Ground-state bootstrap of coupled anharmonic modes

On the whole of ℝ³, with ħ = 1, H = ½(p_x² + p_y² + p_z²) + V and
  V = −0.5x² + 0.1x⁴ + y² + 0.1y⁴ + z⁴ + 0.5xyz − xz².
Bound the ground energy E₀ on both sides.

Bounds, including derived ones, are rounded outwards (lower ones down, upper ones up). Widths, growth factors and percentages come from the printed numbers.

The ground state is invariant under (y, z) → (−y, −z). The partial derivatives of V are
  V_x = 0.4x³ + 0.5yz − z² − x
  V_y = 0.4y³ + 0.5xz + 2y
  V_z = 4z³ + 0.5xy − 2xz
Stationarity, ⟨[H, O]⟩ = 0, gives
  O = xp_x: ⟨p_x²⟩ = 0.4⟨x⁴⟩ + 0.5⟨xyz⟩ − ⟨xz²⟩ − ⟨x²⟩
  O = yp_y: ⟨p_y²⟩ = 0.4⟨y⁴⟩ + 0.5⟨xyz⟩ + 2⟨y²⟩
  O = zp_z: ⟨p_z²⟩ = 4⟨z⁴⟩ + 0.5⟨xyz⟩ − 2⟨xz²⟩
  O = p_x: 0.4⟨x³⟩ + 0.5⟨yz⟩ − ⟨z²⟩ − ⟨x⟩ = 0
  O = yp_z − zp_y: −0.4⟨y³z⟩ + 4⟨yz³⟩ + 0.5⟨xy²⟩ − 2⟨xyz⟩ − 0.5⟨xz²⟩ − 2⟨yz⟩ = 0
So E₀ = ⟨ε⟩, with ε = 0.3x⁴ + 0.3y⁴ + 3z⁴ + 1.25xyz − 2.5xz² − x² + 2y².

Every state has ⟨O†O⟩ ≥ 0, and the ground state also has ⟨O†[H, O]⟩ ≥ 0, as O cannot lower its energy. For O = ∂_x + W, with a polynomial W, these are ⟨P⟩ ≥ 0 and ⟨N⟩ ≥ 0, where
  P = xV_x + W² − W_x, N = ½V_xx − 2WV_x + 0.5|∇W|², and likewise in the other variables.

From below:
  O = ∂_x − 1.1 + 0.2x + 0.4x² + 0.1yz − 0.6z²: P₁ = 0.56x⁴ + 0.08x²yz − 0.48x²z² + 0.01y²z² − 0.12yz³ + 0.36z⁴ + 0.16x³ + 0.54xyz − 1.24xz² − 1.84x² − 0.22yz + 1.32z² − 1.24x + 1.01
  O = ∂_y + 1.4y + 0.2xz: P₂ = 0.04x²z² + 0.4y⁴ + 1.06xyz + 3.96y² − 1.4
  O = ∂_z + 0.1y + 1.1z + 0.2xy − 0.2xz: P₃ = 0.04x²y² − 0.08x²yz + 0.04x²z² + 4z⁴ + 0.04xy² + 0.9xyz − 2.44xz² + 0.01y² + 0.22yz + 1.21z² + 0.2x − 1.1
  ε − 0.5P₁ − 0.5P₂ − 0.5P₃ = 0.02x⁴ − 0.02x²y² + 0.2x²z² + 0.1y⁴ − 0.005y²z² + 0.06yz³ + 0.82z⁴ − 0.08x³ − 0.02xy² − 0.66xz² − 0.08x² + 0.015y² − 1.265z² + 0.52x + 0.745
This equals 0.06 + vᵀGv, where the positive pivots of G's Gaussian elimination show that it is a sum of squares:
  v = (z², yz, y², x², x, 1), G = [0.82, 0.03, −0.0207, 0.1, −0.33, −0.6325; 0.03, 0.0364, 0, 0, 0, 0; −0.0207, 0, 0.1, −0.01, −0.01, 0.0075; 0.1, 0, −0.01, 0.02, −0.04, −0.111; −0.33, 0, −0.01, −0.04, 0.142, 0.26; −0.6325, 0, 0.0075, −0.111, 0.26, 0.685], pivots ≈ 0.82, 0.035, 0.099, 0.0069, 0.0016, 0.023
Hence E₀ ≥ 0.06.

From above:
  O = ∂_x + 1.1x: N₄ = −0.88x⁴ − 1.1xyz + 2.2xz² + 2.8x² + 0.105
  O = ∂_y + 1.6y: N₅ = −1.28y⁴ − 1.6xyz − 5.8y² + 2.28
  O = ∂_z + 2.6z: N₆ = −20.8z⁴ − 2.6xyz + 10.4xz² + 6z² − x + 3.38
  −ε − 0.345N₄ − 0.344N₅ − 0.195N₆ − 0.005V_x = 0.0036x⁴ + 0.14032y⁴ + 1.056z⁴ − 0.002x³ + 0.1869xyz − 0.287xz² + 0.034x² − 0.0048y² − 0.0025yz − 1.165z² + 0.2x − 1.479645
This equals −1.93 + vᵀGv:
  v = (z², yz, y², x², x, 1), G = [1.056, 0, −0.15, 0, −0.1435, −0.5825; 0, 0.3, 0, 0, 0.09345, −0.00125; −0.15, 0, 0.14032, 0, 0, −0.0024; 0, 0, 0, 0.0036, −0.001, −0.011; −0.1435, 0.09345, 0, −0.001, 0.056, 0.1; −0.5825, −0.00125, −0.0024, −0.011, 0.1, 0.450355], pivots ≈ 1.1, 0.30, 0.12, 0.0036, 0.0036, 0.031
Hence E₀ ≤ 1.93.

Give weight 1 to x, y and z and weight 2 to each momentum. Both conditions, for all O up to a total weight, and stationarity, for products of two such O, form a semidefinite program in the moments. Its least and greatest ⟨H⟩ bound E₀, and its duals are checked exactly. The width between the bounds is relative to the zero-point energy, E₀ − min V ≈ 2.51.

constraints | free moments | lower | upper | width | seconds
⟨V⟩ with position moments only | 18 | −1.6642 | none | — | 0.02
weight 2, without ⟨O†[H, O]⟩ ≥ 0 | 16 | 0.16 | none | — | 0.03
weight 2 (13 operators) | 24 | 0.16 | 1.77 | 0.64 | 0.04
weight 3 (32 operators) | 68 | 0.806 | 1.34 | 0.21 | 0.3
weight 4 (71 operators) | 135 | 0.84171 | 0.888 | 0.018 | 4
weight 5 (140 operators) | 274 | 0.8422467 | 0.84268 | 1.7×10⁻⁴ | 62

Trial states give E₀ ≤ 0.918 (Hartree product) and E₀ ≤ 0.8422547 (24 oscillator states a variable). The bootstrap's upper bound passes the first at weight 4.

With constraints left out at weight 3, each bound's distance from the opposite end of the best interval, [0.8422467, 0.8422547], grows by the factor in brackets:

restriction | lower | upper
momenta appear in no product | 0.782 (×1.7) | 1.71 (×1.7)
no O above weight 2 mixes variables | 0.785 (×1.6) | 1.43 (×1.2)
⟨O†O⟩ only without momenta | −1.25 (×58) | 1.66 (×1.6)
⟨O†[H, O]⟩ ≥ 0 only to weight 2, stationarity kept | 0.16 (×19) | 1.77 (×1.9)
no O of weight 3 acts on y | 0.776 (×1.8) | 1.41 (×1.1)

The same constraints bound other means. The further columns are uncertified.

mean of | certified at weight 3 | a loose optimum at weight 2, without ⟨O†[H, O]⟩ ≥ 0 | Hartree product state
x | [−0.1, 1.7] | 1.69 | 1.45
x² | [1.7, 3.2] | 3.60 | 2.54
y² | [0.335, 0.396] | 0.47 | 0.32
z² | [0.31, 0.71] | 1.03 | 0.45
x²y² | [0.61, 1.31] | 1.70 | 0.82
yz | [−0.21, −0.02] | −0.34 | 0 within 10⁻⁴
x²z² | [0.7, 2.5] | 3.73 | 1.15
x⁴ | [6.0, 13.4] | 16.57 | 9.64
p_x² | [0.38, 0.79] | 0.80 | 0.66

The covariance of x² and y² is in [−0.7, 0.8], which leaves its sign open. A Gaussian with variances 0.36, 0.32 and 0.38, centred at (1.4, 0, 0), gives E₀ ≤ 1.006, above the best upper bound by 6.5% of the zero-point energy. The harmonic approximation min V + ½Σω, with min V ≈ −1.664 and ω ≈ 1.32, 1.93, 3.27, gives 1.596, which is provably too high.